Weighted clusters for the spin-1 bilinear-biquadratic model on a six-coordinated tetragonal net, J = (1, 1, 0.8), b = −0.5

Spins 1 sit on an infinite six-coordinated tetragonal net. Its 3D cell has four sites (A1 to A4), and A4(0,0,−1) is A4 shifted by (0,0,−1) cells. Each cell's twelve bonds form three symmetry classes:
class 1, J₁ = 1: A1–A2, A1–A4, A2–A3, A3–A4(0,0,−1) (making chains)
class 2, J₂ = 1: A1–A2(1,0,0), A1–A4(0,1,0), A2–A3(0,1,0), A3–A4(−1,0,−1) (making chains)
class 3, J₃ = 0.8: A1–A3(0,2,0), A1–A3(0,2,1), A2–A4(−2,0,0), A2–A4(−2,0,−1) (making chains)
H = Σ J [Sᵢ·Sⱼ + b (Sᵢ·Sⱼ)²] counts each bond once, with b = −0.5 and ħ = 1. Bound the ground-state energy per site, e.

Bounds are rounded outwards (lower ones down, upper ones up). Unless stated otherwise, gaps and percentages come from the printed numbers.

Let c₁, c₂, c₃ be the means of ⟨S·S⟩ over each class and q₁, q₂, q₃ those of ⟨(S·S)²⟩ over each class. Then e = c₁ + c₂ + 0.8 c₃ − 0.5 q₁ − 0.5 q₂ − 0.4 q₃. One bond has S·S = −2, −1, 1 at total spin 0, 1, 2, with levels −4, −1.5, 0.5 in classes 1 and 2; −3.2, −1.2, 0.4 in class 3. Term by term, e ≥ −2 × 4 − 3.2 = −11.2000.

Any state bounds e from above. These repeat a unit along the given cell vectors, perhaps with commuting or disjoint gates on top, so that interval arithmetic can evaluate them on the infinite lattice.
optimized unit | repeated by | e ≤
16 unentangled spins | (2,−2,0) (1,1,0) (0,0,1) | −4.4508
one 10-site and one 6-site cluster | (2,−2,0) (1,1,0) (0,0,1) | −4.6222
one 10-site and one 6-site cluster joined by four 3-site and two 2-site gates | (2,−2,0) (1,1,0) (0,0,1) | −4.7268

For Anderson's cluster bound, spread one cell's total couplings, 4 for c₁, 4 for c₂, 3.2 for c₃, −2 for q₁, −2 for q₂ and −1.6 for q₃, over the matching terms in a cluster, to make an operator W. Averaged over its symmetry copies, ⟨W⟩ = 4e in the ground state, so e ≥ λ/4 for its lowest eigenvalue λ. The weights can be tuned, and other terms added with weights that cancel over equivalent places, since neither changes that average. These are five of 38 clusters tried with tuned weights, each the best trade-off of bound and simplicity in its size range, except IV, picked as a weaker contrast:
I, a pentagon: A1, A2, A1(−1,0,0), A4(−1,0,0), A2(1,0,0)
II, a pentagon with one of its 20 neighbours: A1, A2, A1(−1,0,0), A4(−1,0,0), A2(1,0,0), A1(−1,−1,0)
III, a pentagon with three of its 20 neighbours: A1, A2, A1(−1,0,0), A4(−1,0,0), A2(1,0,0), A3, A4(−1,0,−1), A1(−1,−1,0)
IV, a hexagon with two of its 24 neighbours: A1, A2, A4(−2,0,0), A2(0,0,1), A3(0,1,1), A4(0,1,0), A1(0,−1,0), A4
V, a pentagon with four of its 20 neighbours: A1, A2, A1(−1,0,0), A4(−1,0,0), A2(1,0,0), A3, A4(−1,0,−1), A3(0,1,0), A1(−1,−1,0)

The table has certified lower bounds on e, with the number of free weights in brackets. The gap is from a row's best bound to the best trial state's energy, relative to 2.8601, that state's depth below the infinite-temperature energy −28/15.
cluster | sites | bonds by class | equal weights | tuned weights | added pair terms | added four-site terms | gap | seconds
I | 5 | 2+2+1 | −6.9673 | −6.7133 (4) | none free | none free | 69% | <0.1
II | 6 | 2+3+1 | −6.9394 | −6.5527 (6) | −6.4047 (8) | none free | 59% | 0.2
III | 8 | 3+4+2 | −6.5722 | −6.3065 (12) | −6.2605 (20) | none free | 54% | 2
IV | 8 | 3+3+3 | −6.9988 | −6.4475 (12) | −6.3646 (18) | none free | 57% | 2
V | 9 | 3+5+2 | −6.5979 | −6.2721 (14) | −6.1382 (32) | not run | 49% | 9
On V, tuned weights close 17% of the gap from −6.5979 and added pair terms 7.2%.

Number the sites of III from 1 to 8. Each row's terms share its weight evenly.
for | terms | equal weight | mean in a ground state of that W | tuned weight
c₁ | 1–2 | 4/3 | −1.465 | 2.3
c₁ | 2–6 | 4/3 | −1.234 | 0.6
c₁ | 3–4 | 4/3 | −1.350 | 1.1
c₂ | 1–5 | 1 | 0.287 | 1.8
c₂ | 2–3 | 1 | −0.934 | 1.1
c₂ | 4–8 | 1 | −1.239 | 0.2
c₂ | 6–7 | 1 | −0.942 | 0.9
c₃ | 4–5 | 1.6 | −1.060 | 1.8
c₃ | 5–7 | 1.6 | −1.662 | 1.4
q₁ | 1–2 | −2/3 | 2.878 | −0.4
q₁ | 2–6 | −2/3 | 2.494 | −0.8
q₁ | 3–4 | −2/3 | 2.627 | −0.8
q₂ | 1–5 | −0.5 | 1.248 | −0.8
q₂ | 2–3 | −0.5 | 2.076 | −0.6
q₂ | 4–8 | −0.5 | 2.452 | −0.6
q₂ | 6–7 | −0.5 | 2.148 | 0
q₃ | 4–5 | −0.8 | 2.276 | −1.1
q₃ | 5–7 | −0.8 | 3.240 | −0.5
Equal weights let c₂ be −1.239 on 4–8 but 0.287 on the equivalent 1–5. Tuning gives these two terms the weights 0.20 and 1.8, and both means become −0.752 in a mixture of the tuned W's lowest states. For total Sᶻ = 0, 1, 2, 3, 4, W's lowest levels are −25.2375, −25.2375, −25.2375, −23.6650, −22.1645, and no other sector goes below the least of them. With these rounded weights, interval Cholesky factorization proves W ≥ −25.2376, so e ≥ −6.3094. The table's −6.3065 comes from a separate certificate, with the weights tuned to seven decimals.

That optimum still tells apart operators that the lattice makes equivalent. Added terms equalize the sets (a), (b) and (c) in turn, each the best of up to four tried, using three of the eight further free weights.
set | added terms | mean just before its turn | weight
(a) | S·S on 2–5 | 0.123 | −1.1
(a) | S·S on 3–8 | 0.352 | 1.1
(b) | (S·S)² on 2–5 | 1.311 | −0.48
(b) | (S·S)² on 3–8 | 1.488 | 0.48
(c) | S·S on 1–4 | 0.325 | 0.76
(c) | S·S on 5–6 | 0.157 | −0.76
The 18 earlier weights are now 1.4, 0.78, 1.82, 1.58, 0.98, 1.1, 0.34, 2.6, 0.6, −0.44, −0.53, −1.03, −0.61, −0.51, −0.83, −0.05, −1.03, −0.57. With this rounding, W ≥ −25.0694, so e ≥ −6.2674, a gain of 0.042. With unrounded weights, the three steps bring 30%, 29% and 41% of the gain. The table's −6.2605 comes from a separate certificate, with all 20 free weights tuned to seven decimals.

The best lower bound is the table's entry for V with added pair terms, whose certificate isn't printed. So −6.1382 ≤ e ≤ −4.7268, which is 0.2760 to 1.6874 below the unentangled state's −4.4508. Diagonalizing 8 sites with periods (1,1,0) (1,0,−1) (1,−1,0) gives an uncertified −4.5204, which the upper bound rules out for the infinite lattice.
uncertified mean | optimum of cluster V | best trial state | difference × coefficient in e
c₁ | −1.2761 | −1.0932 | 0.1829
c₂ | −0.4858 | −0.4042 | 0.0816
c₃ | −1.3471 | −0.7763 | 0.4566
q₁ | 2.6613 | 2.1852 | 0.2381
q₂ | 1.7530 | 1.5726 | 0.0902
q₃ | 2.7285 | 1.8236 | 0.3620
The last column adds up to 1.4114, which is cluster V's gap.

Retuning cluster III, without added terms, at other values of b gives these bounds, beside some of its uncertified means:
b | e ≥ | q₁ | q₂ | q₃
−1.1 | −10.4820 | 2.60 | 2.39 | 2.60
−0.9 | −9.0722 | 2.61 | 2.33 | 2.60
−0.7 | −7.6769 | 2.61 | 2.23 | 2.61
−0.3 | −5.0013 | 2.37 | 1.92 | 2.48
−0.1 | −3.7849 | 2.09 | 1.98 | 2.28
0.3 | −1.5614 | 1.76 | 1.82 | 1.95
Used as a trial state at another b, the original ground state has energy e + (q₁ + q₂ + 0.8 q₃)(b + 0.5), which can't be below that row's bound. Since e ≤ −4.7268, b = 0.3 gives q₁ + q₂ + 0.8 q₃ ≥ (−1.5614 + 4.7268)/0.8 ≥ 3.956 and b = −1.1 gives q₁ + q₂ + 0.8 q₃ ≤ (−10.4820 + 4.7268)/(−0.6) ≤ 9.592.